Weighted Anderson clusters for the spin-(3/2, 1) Heisenberg chain with three-site exchange

Each cell n ∈ ℤ has spins aₙ and bₙ of lengths 3/2 and 1 (ħ = 1), and

H = Σₙ [aₙ·bₙ + bₙ·aₙ₊₁ − 0.1 ({aₙ·bₙ, bₙ·aₙ₊₁} + {bₙ·aₙ₊₁, aₙ₊₁·bₙ₊₁})],

where braces are an anticommutator. Bound the ground-state energy per cell, e, by sharing each coupling among its copies in a finite cluster, equally and then optimally.

Gaps come from the printed, rounded bounds.

If the translates of K add up to H, then e is at least K's lowest level. All bounds are verified and rounded outwards. On the consecutive sites a₁, b₁, a₂, b₂ (written a₁…b₂), equal shares give

K = (1/2) (a₁·b₁ + a₂·b₂) + b₁·a₂ − (1/10) ({a₁·b₁, b₁·a₂} + {b₁·a₂, a₂·b₂}).

The lowest sectors of K begin at −3.587 for total spin 0 (3 multiplets), −5.645 for 1 (7), −4.777 for 2 (8) and −2.818 for 3 (6). So e ≥ −5.645.

The lowest multiplet has ⟨a₁·b₁⟩ = −1.76 and ⟨a₂·b₂⟩ = −2.27. To first order, moving part of a positive coupling to a copy with a higher mean raises the level. Optimizing and rounding gives

K = 1.25 a₁·b₁ − 0.25 a₂·b₂ + b₁·a₂ − 0.1 {a₁·b₁, b₁·a₂} − 0.1 {b₁·a₂, a₂·b₂}.

The lowest sectors of K begin at −3.587 for total spin 0, −5.4153 for 1, −5.269 for 2 and −5.048 for 3. So e ≥ −5.416. This cluster's −5.410 in the table below uses the shares before rounding.

Matrix-product states of bond dimension χ give e ≤ −5.079 (χ = 2), −5.165 (χ = 4), −5.180 (χ = 8) and −5.181 (χ = 16 to 48). For 6 of the 10 clusters tried, picked by their results, the table has the lower bound with equal shares, that level's total spin, and the bound with optimized shares. A gap is the distance to −5.181 as a fraction of |e| ≈ 5.181.

cluster | spins | states | equal shares | total spin | gap | optimized | gap | time
a₁…b₂ | 4 | 144 | −5.645 | 1 | 9.0% | −5.410 | 4.4% | 0.02 s
a₁…a₃ | 5 | 576 | −5.304 | 5/2 | 2.4% | −5.292 | 2.1% | 0.04 s
a₁…b₃ | 6 | 1728 | −5.438 | 3/2 | 5.0% | −5.285 | 2.0% | 0.1 s
b₁…b₄ | 7 | 5184 | −5.554 | ½ | 7.2% | −5.282 | 1.9% | 0.2 s
a₁…a₄ | 7 | 6912 | −5.253 | 3 | 1.4% | −5.245 | 1.2% | 0.3 s
a₁…b₄ | 8 | 20736 | −5.361 | 2 | 3.5% | −5.241 | 1.2% | 2 s

So −5.241 ≤ e ≤ −5.181. The lower bound comes from the row a₁…b₄, whose shares are listed below. On a₁…b₃ optimizing gains 0.153. With the rest kept equal, reweighting aₙ·bₙ and bₙ·aₙ₊₁ alone recovers 99.9% of the unrounded gain; {aₙ·bₙ, bₙ·aₙ₊₁} and {bₙ·aₙ₊₁, aₙ₊₁·bₙ₊₁} alone, 30% (separate gains need not add up).

On a₁…b₄, the rounded shares below, listed from left to right, prove e ≥ −5.241. At the optimum, some state of the lowest level gives all copies of a term one mean. The means are uncertified.

term | copies' means at equal shares | new shares | common mean at the optimum | trial state
aₙ·bₙ | −1.86, −1.84, −1.85, −2.35 | 0.25, 0.5, 0.33, −0.08 | −1.941 | −1.927
bₙ·aₙ₊₁ | −2.04, −1.99, −1.96 | 0.26, 0.5, 0.24 | −1.948 | −1.927
{aₙ·bₙ, bₙ·aₙ₊₁} | 6.42, 6.19, 6.19 | −0.03, −0.05, −0.02 | 6.395 | 6.273
{bₙ·aₙ₊₁, aₙ₊₁·bₙ₊₁} | 7.10, 7.00, 8.71 | −0.03, −0.04, −0.03 | 7.123 | 7.006

Periodic rings have the uncertified energies per cell −5.2395 for 3 cells (inside [−5.241, −5.181]) and −5.2005 for 4 (inside).

With coupling J on {aₙ·bₙ, bₙ·aₙ₊₁} and {bₙ·aₙ₊₁, aₙ₊₁·bₙ₊₁}, the cluster a₁…b₂ has these rounded best shares. The upper bounds use χ ≤ 16.

J | equal-share bound | shares of aₙ·bₙ | e ≥ | e ≤
−0.05 | −4.884 | 1.18, −0.18 | −4.706 | −4.518
−0.15 | −6.410 | 1.5, −0.5 | −6.123 | −5.846
−0.2 | −7.177 | 1.7, −0.7 | −6.863 | −6.512
−0.3 | −8.713 | 2, −1 | −8.273 | −7.849